Weighted cluster bounds for the spinless t–V model on the stacked honeycomb lattice at n = 1/2

Spinless fermions move on an infinite three-dimensional lattice with sites A and B in each cell. Each cell's bonds, with the far end's cell offset in brackets, are of two types:
  α: A–B, B–A(1,0,0), B–A(0,1,0), with t = 1, V = 6
  β (between layers): A–A(0,0,1), B–B(0,0,1), with t = 0.25, V = 1.5
Each site has five bonds.

  H = Σ_bonds [−t T_ij + V q_i q_j],

with T_ij = c†_i c_j + h.c. and q_i = n_i − ½. There are n = 1/2 fermions per site, or 1 per cell, and e is the ground-state energy per site. How well do clusters of 2 to 14 sites bound e from below?

Bounds are rounded outwards (lower ones down, upper ones up). Unless stated otherwise, gaps and percentages come from the printed numbers.

Single bonds. First write H as a sum of two-site operators h.
  α, 3 per cell: h = −T_12 + 6 q_1 q_2. With N = 0 to 2 fermions the lowest levels are 1.5, −2.5 and 1.5.
  β, 2 per cell: h = −0.25 T_12 + 1.5 q_1 q_2. The levels are 0.375, −0.625 and 0.375.
The minima add, so e ≥ [3 × (−2.5) + 2 × (−0.625)]/2 = −4.3750.

Upper bounds come from trial states. Uncorrelated sites, filled at random, have energy 0. A Hartree–Fock state in a doubled cell (densities that differ by up to 0.97 on equivalent sites) gives e ≤ −2.72654. Separate rods holding 8/15 of the bonds, in matrix-product states of bond dimension 50, give e ≤ −2.01548. A gap is the distance from a lower bound to −2.72654, relative to the energy 2.72654 gained over the uncorrelated sites.

Anderson's clusters. Averaging a ground state over the lattice's symmetries keeps its energy and gives equivalent terms equal means. All sites are equivalent. So if a cluster operator h has the same total coefficient, for each type of term, as one cell of H, then 2e = ⟨h⟩, which is at least the lowest level λ of h over all sectors of particle number. Particle–hole symmetry makes a chemical potential unnecessary. A cluster's means refer to the lowest state of h, or to a mixture if there are several. The table gives the lower bound on e when each total is shared equally, and when the shares are optimized. Sites are named by position, so B100 is site B of cell (1,0,0).
row | sites | shape | bonds | largest sector | equal weights | optimized | gap | seconds
(a) | A000 B000 A001 | path | 1α 1β | 3 | −3.80302 | −3.80302 | 39% | <0.1
(b) | A000 B000 A001 B001 | 4-ring | 2α 2β | 6 | −3.79617 | −3.79617 | 39% | <0.1
(c) | A000 B000 B001 A010 | star | 2α 1β | 6 | −2.97383 | −2.97383 | 9.1% | <0.1
(d) | A000 B000 A001 B001 A010 | 4-ring, one dangling site | 3α 2β | 10 | −3.13054 | −2.94550 | 8.0% | <0.1
(e) | A000 B000 B001 A010 A100 | star | 3α 1β | 10 | −2.82802 | −2.82802 | 3.7% | <0.1
(f) | A000 B000 A001 B001 A010 A011 | two 4-rings | 4α 3β | 20 | −2.98247 | −2.87504 | 5.4% | <0.1
(g) | B000 A001 B001 B002 A011 A101 | star | 3α 2β | 20 | −2.82122 | −2.82122 | 3.5% | <0.1
(h) | B000 B001 A010 B010 A100 B100 A110 | 6-ring, one dangling site | 6α 1β | 35 | −2.88444 | −2.85676 | 4.8% | <0.1
(i) | A000 B000 A001 B001 B002 A011 A101 | 4-ring, three dangling sites | 4α 3β | 35 | −2.98061 | −2.81049 | 3.1% | 0.1
(j) | B000 B001 A010 B010 A011 A100 B100 A110 | 4-ring, 6-ring | 7α 2β | 70 | −2.90238 | −2.83242 | 3.9% | 0.2
(k) | A000 B000 A001 B001 A002 B002 A011 A101 | two 4-rings, two dangling sites | 5α 4β | 70 | −3.08709 | −2.80938 | 3.0% | 0.2
(l) | B000 B001 A010 B010 A011 B011 A100 B100 A110 | two 4-rings, 6-ring | 8α 3β | 126 | −2.85284 | −2.82396 | 3.6% | 0.2
(m) | A000 B000 A001 B001 B002 A010 A011 A100 A101 | three 4-rings, one dangling site | 6α 5β | 126 | −2.82314 | −2.74333 | 0.62% | 0.1
(n) | B000 B001 A010 B010 A011 B011 A100 B100 A101 A110 | three 4-rings, 6-ring | 9α 4β | 252 | −2.85677 | −2.82224 | 3.5% | 0.5
(o) | B000 A001 B001 A002 B002 B003 A011 A012 A101 A102 | three 4-rings, two dangling sites | 6α 6β | 252 | −2.82137 | −2.74224 | 0.58% | 0.3
(p) | B000 B001 A010 B010 A011 B011 A100 B100 A101 B101 A110 A111 | six 4-rings, two 6-rings | 12α 6β | 924 | −2.81773 | −2.81773 | 3.3% | 0.2
(q) | A010 B010 A011 B011 B012 A020 A021 B101 A110 A111 B111 A112 | four 4-rings, two dangling sites | 9α 6β | 924 | −2.87658 | −2.73348 | 0.25% | 2
(r) | A000 B000 A001 B001 A010 B010 A011 B011 A100 B100 A101 B101 A110 A111 | seven 4-rings, two 6-rings | 14α 7β | 3432 | −2.80228 | −2.74015 | 0.50% | 6
(s) | B000 A001 B001 A002 B002 A003 B003 B004 A011 A012 A013 A101 A102 A103 | six 4-rings, two dangling sites | 9α 10β | 3432 | −2.82099 | −2.73845 | 0.44% | 3
With equal weights (d), (f), (h), (i), (j), (k), (l), (m), (n), (o), (q) and (s) each lose to some smaller cluster. Optimized, (m) with 9 sites beats every equal-weight row. At equal size, optimized (c) beats (b), (e) beats (d), (g) beats (f), (o) beats (n), (q) beats (p) and (s) beats (r) despite having fewer bonds.

Number the sites as listed, from 1. Row (d) has bonds α 12 25 34, β 13 24. Its optimized weights round to
  h = −1.07 T_12 − 1.67 T_25 − 0.26 T_34 − 0.14 T_13 − 0.36 T_24 + 11.82 q_1 q_2 + 6.21 q_2 q_5 − 0.03 q_3 q_4 − 0.1 q_1 q_3 + 3.1 q_2 q_4.
With 0, 1, 2, … fermions the lowest levels are about 5.25, −5.892, −5.891, −5.891, −5.892, 5.25. The proved minimum gives e ≥ −5.89236/2 = −2.94618. A separate certificate, not shown, has less rounded coefficients, and its own minimum over all particle numbers gives −2.94550.

Row (f) has bonds α 12 25 34 46, β 13 24 56. Its optimized weights round to
  h = −3(T_12 + T_25 + T_34 + T_46)/4 − 0.02(T_13 + T_56)/2 − 0.48 T_24 + 18(q_1 q_2 + q_2 q_5 + q_3 q_4 + q_4 q_6)/4 − 5.17(q_1 q_3 + q_5 q_6)/2 + 8.17 q_2 q_4.
The levels are about 5.25, −3.95, −5.751, −5.750, −5.751, −3.95, 5.25. The proved minimum gives e ≥ −5.75093/2 ≥ −2.87547. A separate certificate with less rounded coefficients gives −2.87504.

Row (m) has bonds α 12 26 28 34 47 49, β 13 24 45 67 89. In its certificate, h is the sum over rows of the coefficient times the average of the operators.
operators | equal share | mean at equal shares (uncertified) | optimized coefficient, rounded
T_ij on α bonds, total −3:
  T_12, T_26, T_28 | 1/2 | 0.25 | −1.49
  T_34, T_47, T_49 | 1/2 | 0.24 | −1.51
T_ij on β bonds, total −0.5:
  T_13, T_67, T_89 | 3/5 | 0.07 | −0.17
  T_24 | 1/5 | 0.01 | −0.17
  T_45 | 1/5 | 0.04 | −0.16
q_i q_j on α bonds, total 18:
  q_1 q_2, q_2 q_6, q_2 q_8 | 1/2 | −0.23 | 8.95
  q_3 q_4, q_4 q_7, q_4 q_9 | 1/2 | −0.23 | 9.05
q_i q_j on β bonds, total 3:
  q_1 q_3, q_6 q_7, q_8 q_9 | 3/5 | −0.23 | −6.58
  q_2 q_4 | 1/5 | −0.21 | 9.57
  q_4 q_5 | 1/5 | −0.23 | 0.01
The levels are about 5.25, −4.29, −5.488, −5.480, −5.487, −5.487, −5.480, −5.488, −4.29, 5.25. The proved minimum gives e ≥ −5.48758/2 = −2.74379. A separate certificate with less rounded coefficients gives −2.74333. Equal weights let ⟨T_13⟩ exceed ⟨T_24⟩ by 0.06, and the optimum brings both to about 0.04.

Reweighting (m) gains 0.07981, or 83% of its gap at equal weights. By the unrounded bounds of separate runs, reweighting only q_i q_j gives 98% of that gain and only T_ij gives 2%.

The gap 0.01679 of (m) splits among the terms of H by the difference of their uncertified means:
term | coefficient per site | mean in the bound | in the best trial state | part of the gap
T_ij on α bonds | −1.5 | 0.16735 | 0.12968 | 0.0565
T_ij on β bonds | −0.25 | 0.03652 | 0.02425 | 0.0031
q_i q_j on α bonds | 9 | −0.23823 | −0.24115 | −0.0263
q_i q_j on β bonds | 1.5 | −0.22609 | −0.23709 | −0.0165

Result: −2.73348 ≤ e ≤ −2.72654, a gap of 0.25%. The lower bound comes from row (q), by a separate certificate that is not shown.